An image state outside a dielectric in a pressing field

The image charge is 0.5, and its plane lies β = 3 behind the wall, so v = 0.125/(z + 3). In atomic units H = −½ d²/dz² + V on the continuum z > 0, with a hard wall at 0 and V = −v + 0.0001z. Enclose E, the lowest level.

Bounds are rounded outwards (lower ones down, upper ones up), and coefficients so as to lower each tangent and raise the parabola. Gaps and percentages come from the printed numbers.

Near 0, v ≈ 1/24 − (1/72)z, and far out v ≈ 0.125/z − 0.375/z². Since V ≥ −0.125/z, the Coulomb level with no nodes, n = 1, gives E ≥ −0.125²/(2·1²) = −1/128. V is convex in 1/z, so it lies above its tangent at z = 11, 0.000286 − 0.08927/z. Hence E ≥ 0.000286 − 0.08927²/(2·1²) ≥ −0.003699. V is concave in z², so it lies below the parabola −0.0076 + 0.00001066z² that touches at z = 18. Its frequency is ω = √0.00002132, so E ≤ −0.0076 + 1.5ω ≤ −0.00067.

The positive function ψ = z (z + 12)^(1.32) exp(−0.138z) has
  Hψ/ψ = V − 0.009522 + 0.028/z + 0.29216/(z + 12) − 0.2112/(z + 12)².
Interval arithmetic shows that this exceeds −0.00266 everywhere, so by Barta's theorem E does too.
Some values, each from the unrounded v:
z | z·v | V | tangent | parabola | Hψ/ψ
0.5 | 0.0179 | −0.0357 | −0.178 | −0.00760 | 0.0328
2 | 0.0500 | −0.0248 | −0.0443 | −0.00756 | −5.31e-4
4 | 0.0714 | −0.0175 | −0.0220 | −0.00743 | −0.00254
8 | 0.0909 | −0.0106 | −0.0109 | −0.00692 | −0.00251
10 | 0.0962 | −0.00862 | −0.00864 | −0.00653 | −0.00249
20 | 0.109 | −0.00343 | −0.00418 | −0.00334 | −0.00263
40 | 0.116 | 0.00109 | −0.00195 | 0.00946 | −0.00219
80 | 0.120 | 0.00649 | −8.30e-4 | 0.0606 | 4.73e-4

Temple's E ≥ ⟨H⟩ − variance/(ρ − ⟨H⟩) needs a floor ρ under all but one level. The tangent at z = 25, with n = 2, gives 0.004521 − 0.1622²/(2·2²) ≥ 0.001232. That is used as ρ. The trial φ = z (1 + 0.14z)exp(−0.14z) has Hφ = z (0.0294 − 0.001372z)exp(−0.14z) + Vφ, so ⟨H⟩ ≈ 0.004200 − 0.008232 + 0.001531 = −0.002501, the first term being kinetic, with variance 2.22e-7. Subtracting 2.22e-7/0.00373 gives E ≥ −0.002561.

Lehmann's and Ritz's bounds from z (1 + αz)exp(−αz), with a geometric sequence of α chosen afresh in each row. The moments (uncertified) are Ritz's, and the variance is that of the mixture with the highest Temple bound. Gaps are relative to the last ⟨v⟩.
functions | first α | ratio | ⟨z⟩ | ⟨v⟩ | variance | lower | upper | gap/⟨v⟩ | seconds, given the α
1 | 0.14 | – | 15.3 | 0.00823 | 2.2e-7 | −0.002561 | −0.002501 | 0.0075 | 0.01
2 | 0.12 | 1.5 | 16.3 | 0.00793 | 1.2e-7 | −0.002539 | −0.002507 | 0.0040 | 0.01
3 | 0.15 | 1.2 | 16.0 | 0.00796 | 7.2e-9 | −0.0025190 | −0.0025171 | 2.4e-4 | 0.02
5 | 0.09 | 1.5 | 16.0 | 0.00796 | 1.8e-9 | −0.00251763 | −0.00251719 | 5.5e-5 | 0.02
8 | 0.08 | 1.3 | 16.0 | 0.00796 | 2.3e-11 | −0.0025172316 | −0.0025172254 | 7.8e-7 | 0.03
12 | 0.1 | 1.2 | 16.0 | 0.00796 | 6.3e-14 | −0.002517225714 | −0.002517225697 | 2.1e-9 | 0.05

So −0.002517225714 ≤ E ≤ −0.002517225697. Half of the variance comes from z < 8.6 with one function, and from z < 57 with 12. Relative to ⟨v⟩, the earlier lower bounds fall short of the best upper one by 67% (Coulomb), 15% (tangent) and 1.8% (Barta).

Varying β:
β | tangent | parabola | lower | upper
1.05 | −0.00538 | −0.00133 | −0.0042972 | −0.0042970
2.1 | −0.004342 | −0.00094 | −0.0031692 | −0.0031690
3 | −0.003699 | −0.00067 | −0.0025173 | −0.0025172
4.2 | −0.003045 | −0.00036 | −0.0018765 | −0.0018764
8.4 | −0.001635 | 0.0004 | −0.0005410 | −0.0005409